Completing the square for a three-term power-law potential in two dimensions

(a) A particle in two dimensions has H = −∇² + V with V = 9r − 1/r + 3/r² (ħ²/2m = 1). E₀ is its lowest energy with angular momentum ℓ = 1. Bound E₀ from below by factorizing H, and from above by a trial state.
(b) As in (a), with V = 9r − 10/r + 3/r².
(c) As in (a), with V = 9r − 16/r + 3/r².

Bounds are rounded outwards (lower ones down, upper ones up). Gaps, and the percentages by which bounds miss, come from the rounded numbers as printed.

(a) Writing ψ = re^(iθ)f(r) makes f a radial function in 4 dimensions, with ∇²f = f″ + 3f′/r and weight r³.

For real W(r), integrating ‖f′ + Wf‖² by parts gives H = A†A + U, with A = d/dr + W and U = V + div W − W², where div W = W′ + 3W/r (it is enough to treat f that vanish near r = 0). As A†A ≥ 0, E₀ ≥ inf U, and a number lies under U if the difference can be written with no negative term.

With W = a, U = 9r − a² + (3a − 1)/r + 3/r², and inf U is largest near a = 1.47. For W = 1,
  div W = 3/r and W² = 1
  U = 9r − 1 + 2/r + 3/r²
  r²(U − 103/8) = 9r³ − 111r²/8 + 2r + 3 = (r − 1)²(9r + 1) + (25/8)(r − 4/5)² ≥ 0
so E₀ ≥ 103/8 = 12.875.

With W = b + a/r, U = 9r − b² + (−2ab + 3b − 1)/r + (−a² + 2a + 3)/r², and inf U is largest near a = −1.00 and b = 2.31. For W = 2 − 1/r,
  div W = 6/r − 2/r² and W² = 4 − 4/r + 1/r²
  U = 9r − 4 + 9/r
  r(U − 14) = 9r² − 18r + 9 = 9(r − 1)² ≥ 0
so E₀ ≥ 14.

Upper bound. The mean energy of any trial state is at least E₀. The state f = r e^(−a²r²/2) has ⟨rⁿ⁺²⟩/⟨rⁿ⟩ = (n + 6)/(2a²) and ⟨r⟩ = 15√π/(16a), and kinetic energy 3a²/2. So ⟨H⟩ = 3a²/2 + 135√π/(16a) − 3√π·a/8 + 3a²/2, which has a minimum near a = 1.39, and a = 7/5 gives E₀ ≤ 147/50 + 675√π/112 − 21√π/40 + 147/50 < 15.632.

So 14.000 ≤ E₀ ≤ 15.632, a gap of 33% of the height above the bottom of the well (4.97). Numerically (uncertified) E₀ ≈ 15.5896. On the same scale the lower bounds 12.875 and 14.000 miss it by 55% and 32%, and the upper by 0.85%. In the numerical state, and for the last W, ⟨A†A⟩ makes up 25% of E₀ − 14 and ⟨U − 14⟩ the other 75%.

(b) With W = a, U = 9r − a² + (3a − 10)/r + 3/r², and inf U is largest near a = 2.09. For W = 2,
  div W = 6/r and W² = 4
  U = 9r − 4 − 4/r + 3/r²
  r²(U − 8/3) = 9r³ − 20r²/3 − 4r + 3 = 9r(r − 2/3)² + (16/3)(r − 3/4)² ≥ 0
so E₀ ≥ 8/3 > 2.666.

With W = b + a/r, U = 9r − b² + (−2ab + 3b − 10)/r + (−a² + 2a + 3)/r², and inf U is largest near a = −1.00 and b = 3.14. For W = 3 − 1/r,
  div W = 9/r − 2/r² and W² = 9 − 6/r + 1/r²
  U = 9r − 9 + 5/r
  r(U − 22/5) = 9r² − 67r/5 + 5 = 9(r − 67/90)² + 11/900 ≥ 0
so E₀ ≥ 22/5 = 4.4.

Upper bound. Take f = φ = r^(5/3) e^(−4r), so that f′/φ = 5/(3r) − 4. Averaging over the normalized φ², ⟨rⁿ⁺¹⟩/⟨rⁿ⟩ = (3n + 22)/24, so ⟨1/r²⟩ = 36/19, ⟨1/r⟩ = 24/19 and ⟨r⟩ = 11/12. Then
  kinetic = ⟨16 − 40/(3r) + 25/(9r²)⟩ = 16 − 320/19 + 100/19 = 84/19
  potential = ⟨9r − 10/r + 3/r²⟩ = 33/4 − 240/19 + 108/19 = 99/76
and E₀ ≤ 84/19 + 99/76 = 435/76 < 5.724.

So 4.400 ≤ E₀ ≤ 5.724, a gap of 14% of the height above the bottom of the well (9.19). Numerically (uncertified) E₀ ≈ 5.6825. On the same scale the lower bounds 2.666 and 4.400 miss it by 33% and 14%, and the upper by 0.45%. In the numerical state, and for the last W, ⟨A†A⟩ makes up 14% of E₀ − 22/5 and ⟨U − 22/5⟩ the other 86%.

(c) With W = a, U = 9r − a² + (3a − 16)/r + 3/r², and inf U is largest near a = 2.69. For W = 3,
  div W = 9/r and W² = 9
  U = 9r − 9 − 7/r + 3/r²
  r²(U + 57/8) = 9r³ − 15r²/8 − 7r + 3 = (r − 7/12)²(9r + 69/8) + 25/384 ≥ 0
so E₀ ≥ −57/8 = −7.125.

With W = b + a/r, U = 9r − b² + (−2ab + 3b − 16)/r + (−a² + 2a + 3)/r², and inf U is largest near a = −1.00 and b = 3.93. For W = 4 − 1/r,
  div W = 12/r − 2/r² and W² = 16 − 8/r + 1/r²
  U = 9r − 16 + 4/r
  r(U + 4) = 9r² − 12r + 4 = 9(r − 2/3)² ≥ 0
so E₀ ≥ −4.

Upper bound. Take f = φ = r^(4/3) e^(−9r/2), so that f′/φ = 4/(3r) − 9/2. Averaging over the normalized φ², ⟨rⁿ⁺¹⟩/⟨rⁿ⟩ = (3n + 20)/27, so ⟨1/r²⟩ = 729/238, ⟨1/r⟩ = 27/17 and ⟨r⟩ = 20/27. Then
  kinetic = ⟨81/4 − 12/r + 16/(9r²)⟩ = 81/4 − 324/17 + 648/119 = 3159/476
  potential = ⟨9r − 16/r + 3/r²⟩ = 20/3 − 432/17 + 2187/238 = −6823/714
and E₀ ≤ 3159/476 − 6823/714 = −4169/1428 < −2.919.

So −4.000 ≤ E₀ ≤ −2.919, a gap of 7.2% of the height above the bottom of the well (15.1). Numerically (uncertified) E₀ ≈ −2.9433. On the same scale the lower bounds −7.125 and −4.000 miss it by 28% and 7.0%, and the upper by 0.16%. In the numerical state, and for the last W, ⟨A†A⟩ makes up 7% of E₀ + 4 and ⟨U + 4⟩ the other 93%.